An electron in a layer with image forces and an electric field: hypervirial bounds

In effective atomic units, H = −½ d²/dz² − 0.25/z − z acts in the 1D continuum region 0 < z < 3, with ψ = 0 on both walls. The 1/z term is the attraction to an image charge. The electric force is 1, towards the right wall. Use moments of the density to locate E, the lowest level, and its force on the wall at z = R = 3, meaning −∂E/∂R at fixed potential.

Bounds, including intermediate ones, are rounded outwards (lower ones down, upper ones up), and the e at which the search starts is rounded down. Gaps come from the printed numbers.

With z = 3x and e = 18E, u = ψ obeys −u″ + Qu = eu, where Q = −(3/2)/x − 54x. Let ∫u² dx = 1 and w = u′(1)². For g(0) = 0, the commutator with g∂ + ∂g gives ⟨Dg⟩ = g(1)w, where Dg = ½g‴ + 2(e − Q)g′ − Q′g. So
  g = x: w = 2e + (3/2)⟨1/x⟩ + 162⟨x⟩
  g = x²: w = 4e⟨x⟩ + 9/2 + 270⟨x²⟩
  g = x³: w = 6e⟨x²⟩ + 3 + (15/2)⟨x⟩ + 378⟨x³⟩
  g = x⁴: w = 8e⟨x³⟩ + 12⟨x⟩ + (21/2)⟨x²⟩ + 486⟨x⁴⟩
  g = x⁵: w = 10e⟨x⁴⟩ + 30⟨x²⟩ + (27/2)⟨x³⟩ + 594⟨x⁵⟩
  g = x⁶: w = 12e⟨x⁵⟩ + 60⟨x³⟩ + (33/2)⟨x⁴⟩ + 702⟨x⁶⟩
  g = x⁷: w = 14e⟨x⁶⟩ + 105⟨x⁴⟩ + (39/2)⟨x⁵⟩ + 810⟨x⁷⟩
If Dg > 0 inside and g(1) ≤ 0, the two sides have opposite signs, so no level has that e. Dg is linear in e, so checking two energies excludes all between. The windows below are placed knowing the levels, from local-energy bounds.

The term −z is at least −3. Removing the wall at z = 3 lowers every level, to the Coulomb level n = 1, so E ≥ −0.25²/(2·1²) − 3 ≥ −3.032. The search therefore starts at e = −55.

g = 7x − 49x² + 163x³ − 296x⁴ + 247x⁵ − 72x⁶ has g(1) = 0 and
  x·Dg = e(14x − 196x² + 978x³ − 2368x⁴ + 2470x⁵ − 864x⁶) + 21/2 + (537/2)x − (2391/2)x² − 8928x³ + (121257/2)x⁴ − 145044x⁵ + 146718x⁶ − 50544x⁷.
At e = −55 that is 21/2 − (1003/2)x + (19169/2)x² − 62718x³ + (381737/2)x⁴ − 280894x⁵ + 194238x⁶ − 50544x⁷, which stays above 2.2 on 0 < x < 1, coming closest near x = 0.04.
At e = −30 that is 21/2 − (303/2)x + (9369/2)x² − 38268x³ + (263337/2)x⁴ − 219144x⁵ + 172638x⁶ − 50544x⁷, which stays above 0.26 on 0 < x < 1, coming closest near x = 0.36.
This excludes −55 ≤ e ≤ −30.

g = 5x − 22x² + 45x³ − 16x⁴ − 87x⁵ + 119x⁶ − 44x⁷ has g(1) = 0 and
  x·Dg = e(10x − 88x² + 270x³ − 128x⁴ − 870x⁵ + 1428x⁶ − 616x⁷) + 15/2 + 36x + (1911/2)x² − 8718x³ + (45951/2)x⁴ − (20865/2)x⁵ − 52536x⁶ + 83538x⁷ − 35640x⁸.
At e = −30 that is 15/2 − 264x + (7191/2)x² − 16818x³ + (53631/2)x⁴ + (31335/2)x⁵ − 95376x⁶ + 102018x⁷ − 35640x⁸, which stays above 0.82 on 0 < x < 1, coming closest near x = 0.39.
At e = −26 that is 15/2 − 224x + (6487/2)x² − 15738x³ + (52607/2)x⁴ + (24375/2)x⁵ − 89664x⁶ + 99554x⁷ − 35640x⁸, which stays above 0.17 on 0 < x < 1, coming closest near x = 0.42.
This excludes −30 ≤ e ≤ −26.

g = x − 12x² + 31x³ − 130x⁴ + 365x⁵ − 412x⁶ + 157x⁷ has g(1) = 0 and
  x·Dg = e(2x − 48x² + 186x³ − 1040x⁴ + 3650x⁵ − 4944x⁶ + 2198x⁷) + 3/2 + 39x − (2331/2)x² + 6345x³ − (16149/2)x⁴ − 53493x⁵ + (439743/2)x⁶ − 289224x⁷ + 127170x⁸.
At e = −15 that is 3/2 + 9x − (891/2)x² + 3555x³ + (15051/2)x⁴ − 108243x⁵ + (588063/2)x⁶ − 322194x⁷ + 127170x⁸, which stays above 0.59 on 0 < x < 1, coming closest near x = 0.50.
At e = −9 that is 3/2 + 21x − (1467/2)x² + 4671x³ + (2571/2)x⁴ − 86343x⁵ + (528735/2)x⁶ − 309006x⁷ + 127170x⁸, which stays above 0.14 on 0 < x < 1, coming closest near x = 0.40.
This excludes −15 ≤ e ≤ −9.

Local-energy bounds show that the lowest level is the only one between e = −26 and −15, with the next Δ ≈ 31.6 higher. For each degree of g, linear programs extend chains of excluded windows inwards from those two values until the steps become small, each aimed part of the way to the known level and checked exactly. On what is left, any g with g(1) = 1 puts w between the extremes of Dg.
degree | new windows | e ≥ | e ≤ | gap/Δ | w ≥ | w ≤ | seconds
4 | 0 | −26 | −15 | 0.35 | 17 | 84 | 0.06
6 | 0 | −26 | −15 | 0.35 | 48 | 71 | 0.09
8 | 9 | −25.2 | −20.8 | 0.14 | 52.2 | 59.7 | 0.2
10 | 15 | −23.07 | −22.59 | 0.015 | 53.1 | 56.5 | 0.4
12 | 9 | −23.01 | −22.67 | 0.011 | 53.1 | 55.7 | 0.4
14 | 9 | −23.00 | −22.76 | 0.0076 | 53.2 | 55.0 | 0.5
16 | 8 | −22.99 | −22.82 | 0.0054 | 53.2 | 54.6 | 0.6
The best of these give −1.2773 ≤ E ≤ −1.2677, and the force w/(2R³) = w/54 lies between 0.985 and 1.012.

The eigenfunction has e ≈ −22.99, ⟨1/x⟩ ≈ 1.917, ⟨x⟩ ≈ 0.5947 and ⟨x²⟩ ≈ 0.3831 (uncertified), so the first relation reads w ≈ −45.98 + 2.88 + 96.34 ≈ 53.2.